Positive kernels for the spin-½ chain with XX couplings (1/r)(1/2)^(r − 1) and a transverse field

Each site n ∈ ℤ has a spin Sₙ of length ½ (ħ = 1), and

H = Σₙ Σᵣ J(r) (SˣₙSˣₙ₊ᵣ + SʸₙSʸₙ₊ᵣ) + Σₙ [−0.75 Sᶻₙ],

with J(r) = (1/r)(1/2)^(r − 1) for every r ≥ 1. Bound the ground-state energy per site, e, with no cut-off on the range.

Bounds are rounded outwards (lower ones down, upper ones up), and each term of a lower bound, such as the self-energy, is rounded down. Gaps and percentages come from the printed numbers.

For a block of ℓ adjacent spins with total spin T, let Q(ℓ) = (Tˣ)² + (Tʸ)² ≥ 0. Summed over positions, it holds each pair at distance r < ℓ with weight 2(ℓ − r), and each [(Sˣₙ)² + (Sʸₙ)²] with weight ℓ. Since J = 1, 1/4, 1/12, 1/32, 1/80, 1/192, … is convex, the numbers a(ℓ) = [J(ℓ − 1) − 2J(ℓ) + J(ℓ + 1)]/2 are positive: a(4) = 1/60, a(5) = 11/1920, a(6) ≈ 0.00216, a(7) ≈ 0.000860, …. Per site, the sum of a(ℓ)Q(ℓ) over ℓ ≥ 4 is ½G(0) [(Sˣₙ)² + (Sʸₙ)²] + Σᵣ G(r) [SˣₙSˣₙ₊ᵣ + SʸₙSʸₙ₊ᵣ], where G equals J for r ≥ 3 and continues inwards along a straight line, G(2) = 13/96, G(1) = 3/16 and G(0) = 23/96. G is called a positive kernel because this operator is nonnegative. Odd blocks have half-integer spin and Q ≥ 1/2, so it is even at least (1/2)[a(5) + a(7) + …] ≥ 0.0033.

Taking that operator out of H leaves J − G = 13/16 at r = 1 and 11/96 at r = 2, the short-range terms, and the self-energy −(23/192) [(Sˣₙ)² + (Sʸₙ)²] = −23/384. Apart from that constant, this is the sum of the translates of

K = (13/32) (Sˣ₁Sˣ₂ + Sʸ₁Sʸ₂ + Sˣ₂Sˣ₃ + Sʸ₂Sʸ₃) + (11/96) (Sˣ₁Sˣ₃ + Sʸ₁Sʸ₃) − (1/4) (Sᶻ₁ + Sᶻ₂ + Sᶻ₃),

and so at least K's lowest level per site. The sectors of K begin at 0.375 for total Sᶻ = −3/2 (1 state), −0.135 for −½ (3), −0.38504 for ½ (3) and −0.375 for 3/2 (1). So e ≥ −0.3851 − 0.0599 + 0.0033 = −0.4417.

A matrix-product state of bond dimension 24, with blocks of over 49 spins bounded piecewise by Cauchy–Schwarz, gives e ≤ −0.3814. It has ⟨Q(4)⟩ = 1.40, ⟨Q(5)⟩ = 1.84, ⟨Q(6)⟩ = 2.10, ⟨Q(7)⟩ = 2.51 and ⟨Q(12)⟩ = 4.17. Its Σ a(ℓ)[⟨Q(ℓ)⟩ − min Q(ℓ)] over 4 ≤ ℓ ≤ 49 is 0.039, which is 65% of the gap from −0.3814 down to −0.4417.

Using only blocks with ℓ ≥ 6 gives G(0), …, G(4) ≈ 0.0490, 0.0417, 0.0344, 0.0271, 0.01979, so J − G ≈ 0.9583, 0.2156, 0.0562, 0.0115. Sharing each remaining term unevenly among its copies on five spins gives

K = 0.22 (Sˣ₁Sˣ₂ + Sʸ₁Sʸ₂) + 0.25915 (Sˣ₂Sˣ₃ + Sʸ₂Sʸ₃) + 0.25915 (Sˣ₃Sˣ₄ + Sʸ₃Sʸ₄) + 0.22 (Sˣ₄Sˣ₅ + Sʸ₄Sʸ₅) + 0.06 (Sˣ₁Sˣ₃ + Sʸ₁Sʸ₃) + 0.0956 (Sˣ₂Sˣ₄ + Sʸ₂Sʸ₄) + 0.06 (Sˣ₃Sˣ₅ + Sʸ₃Sʸ₅) + 0.0281 (Sˣ₁Sˣ₄ + Sʸ₁Sʸ₄) + 0.0281 (Sˣ₂Sˣ₅ + Sʸ₂Sʸ₅) + 0.0115 (Sˣ₁Sˣ₅ + Sʸ₁Sʸ₅) − 0.08 Sᶻ₁ − 0.2 Sᶻ₂ − 0.19 Sᶻ₃ − 0.2 Sᶻ₄ − 0.08 Sᶻ₅.

The lowest sectors of K begin at −0.260 for total Sᶻ = −½, −0.370 for ½, −0.3825 for 3/2 and −0.375 for 5/2. So e ≥ −0.3825 − 0.0123 (self-energy) + 0.0005 (odd blocks) − 0.0001 (rounding of the couplings) = −0.3944.

Below, couplings that fit in a cluster are bounded by minimizing over density matrices with equal left and right marginals. The longer ones are each set to their least value, −0.5 J(r), or absorbed in a kernel that equals J at those distances. It is the straight line, or an optimized one that may hold any squares of weighted sums of 25 adjacent spins and reweight the odd blocks. A gap is the distance to −0.3814 as a fraction of |e| ≈ 0.3814.

spins | ΣJ beyond the cluster | bond by bond | gap | straight line | gap | optimized | gap | its time
3 | 0.14 | −0.444 | 16% | −0.432 | 13% | −0.415 | 8.8% | 0.08 s
4 | 0.053 | −0.423 | 11% | −0.402 | 5.4% | −0.398 | 4.4% | 0.1 s
5 | 0.022 | −0.397 | 4.1% | −0.3943 | 3.4% | −0.3909 | 2.5% | 0.1 s
6 | 0.0092 | −0.3904 | 2.4% | −0.3887 | 1.9% | −0.3870 | 1.5% | 0.1 s
7 | 0.0040 | −0.3855 | 1.1% | −0.3857 | 1.1% | −0.3845 | 0.81% | 0.6 s
8 | 0.0018 | −0.3839 | 0.66% | −0.3838 | 0.63% | −0.3833 | 0.50% | 2 s

Altogether −0.3833 ≤ e ≤ −0.3814. The lower bound comes from the table's optimized entry for eight spins, by a separate certificate that is not printed. On eight spins the optimized kernel leaves a gap of 0.0019, 1.3 times smaller than the 0.0025 from bounding far bonds one by one. The kernels there, and the uncertified means of SˣₙSˣₙ₊ᵣ + SʸₙSʸₙ₊ᵣ, are:

r | J | straight-line G | optimized G | mean with the optimized G | in the trial state
0 | – | 0.00532 | 0.00209 | – | –
1 | 1.0 | 0.00477 | 0.00116 | −0.153 | −0.151
2 | 0.25 | 0.00423 | 0.00048 | 0.144 | 0.135
3 | 0.083 | 0.00369 | 0.00037 | −0.132 | −0.115
4 | 0.031 | 0.00315 | 0.00020 | 0.121 | 0.097
5 | 0.013 | 0.00260 | 0.00031 | −0.111 | −0.083
6 | 0.0052 | 0.00206 | 0.00027 | 0.106 | 0.074
7 | 0.0022 | 0.00152 | 0.00078 | −0.107 | −0.068